A particle in a convex pentagon

The vertices are A(0, 0), B(6, 0), C(8, 5), D(9, 8) and E(0, 8). Bound the lowest eigenvalue λ of the continuum −∇² with hard walls.

Bounds are rounded outwards (lower ones down, upper ones up), and mean energies are rounded up. Gaps and errors come from the printed bounds.

Each side has a linear function d that vanishes on it, and a point's distance from it is d/|∇d|.

side | function | length | value at (4, 4) | length/distance
AB | d₁ = y | 6 | 4 | 3/2
BC | d₂ = 2y + 30 − 5x | √29 | 18 | 29/18
CD | d₃ = y + 19 − 3x | √10 | 11 | 10/11
DE | d₄ = 8 − y | 9 | 4 | 9/4
EA | d₅ = x | 8 | 4 | 2

The area is S = 60.5, the perimeter P = 31.547, and the last column adds up to Q = 8.2702. As d₂ + 2d₄ + 5d₅ = 46, the inradius is R ≤ 46/(√29 + 2 + 5) ≤ 3.715. With j = 2.4048255… the first zero of J₀, the classical inequalities for convex regions give:

name | inequality | bound
Hersch | λ ≥ (π/2R)² | 0.1787
Makai | λ ≥ (πP/4S)² | 0.1677
Faber–Krahn | λ ≥ πj²/S | 0.3003
Pólya–Szegő | λ ≤ j²Q/2S | 0.3953
Pólya | λ ≤ (πP/2S)² | 0.6709

Next, |∇ψ|² = (∂yψ)² + (∂xψ)². The longest chords in these directions are 8×(0, 1) (between E and A) and 9×(1, 0) (between E and D). On a chord t×v, the squared derivative along v costs at least π²/t², so λ ≥ π²(1/64 + 1/81) ≥ 0.2760.

Barta's bound is the infimum of −∇²φ/φ for a positive φ. With φ = d₁^0.7 d₂^0.3 d₃^0.7 d₄ d₅ that ratio is

0.21/d₁² + 6.09/d₂² + 2.1/d₃² − 0.84/(d₁d₂) − 0.98/(d₁d₃) + 1.4/(d₁d₄) − 7.14/(d₂d₃) + 1.2/(d₂d₄) + 3/(d₂d₅) + 1.4/(d₃d₄) + 4.2/(d₃d₅).

Exact Bernstein coefficients on 23 triangles show it to be at least 0.25. At (3.7, 4), where d = (4, 19.5, 11.9, 4, 3.7), it is 0.2511. This bound is below Faber–Krahn's.

Crouzeix–Raviart elements prove λ₂ ≥ 0.764, so Temple's bound is mean − variance/(0.764 − mean). The trial states are d₁d₂d₃d₄d₅ times a polynomial. The mean energy and variance below belong to the polynomial that is best for Temple, and Rayleigh's upper bound has its own.

degree | terms | mean | variance | Temple | Rayleigh | gap/Rayleigh | time
0 | 1 | 0.4208 | 0.09694 | 0.1383 | 0.4208 | 67% | 7 ms
1 | 3 | 0.3702 | 0.0484 | 0.2472 | 0.3623 | 32% | 8 ms
2 | 6 | 0.4001 | 0.0371 | 0.2981 | 0.3484 | 14% | 10 ms
4 | 15 | 0.4086 | 0.0372 | 0.3039 | 0.3396 | 11% | 20 ms
6 | 28 | 0.4077 | 0.03665 | 0.3048 | 0.3364 | 9.4% | 30 ms
8 | 45 | 0.406182 | 0.03592 | 0.3057 | 0.3350 | 8.7% | 40 ms

Lehmann–Goerisch with 491 quintic finite-element functions gives 0.3334386 ≤ λ ≤ 0.3334387. Measured from the latter, Temple's error at degree 8 is about 18 times Rayleigh's. At C, with 176.6°, ψ grows as r^1.02, but these polynomials as r².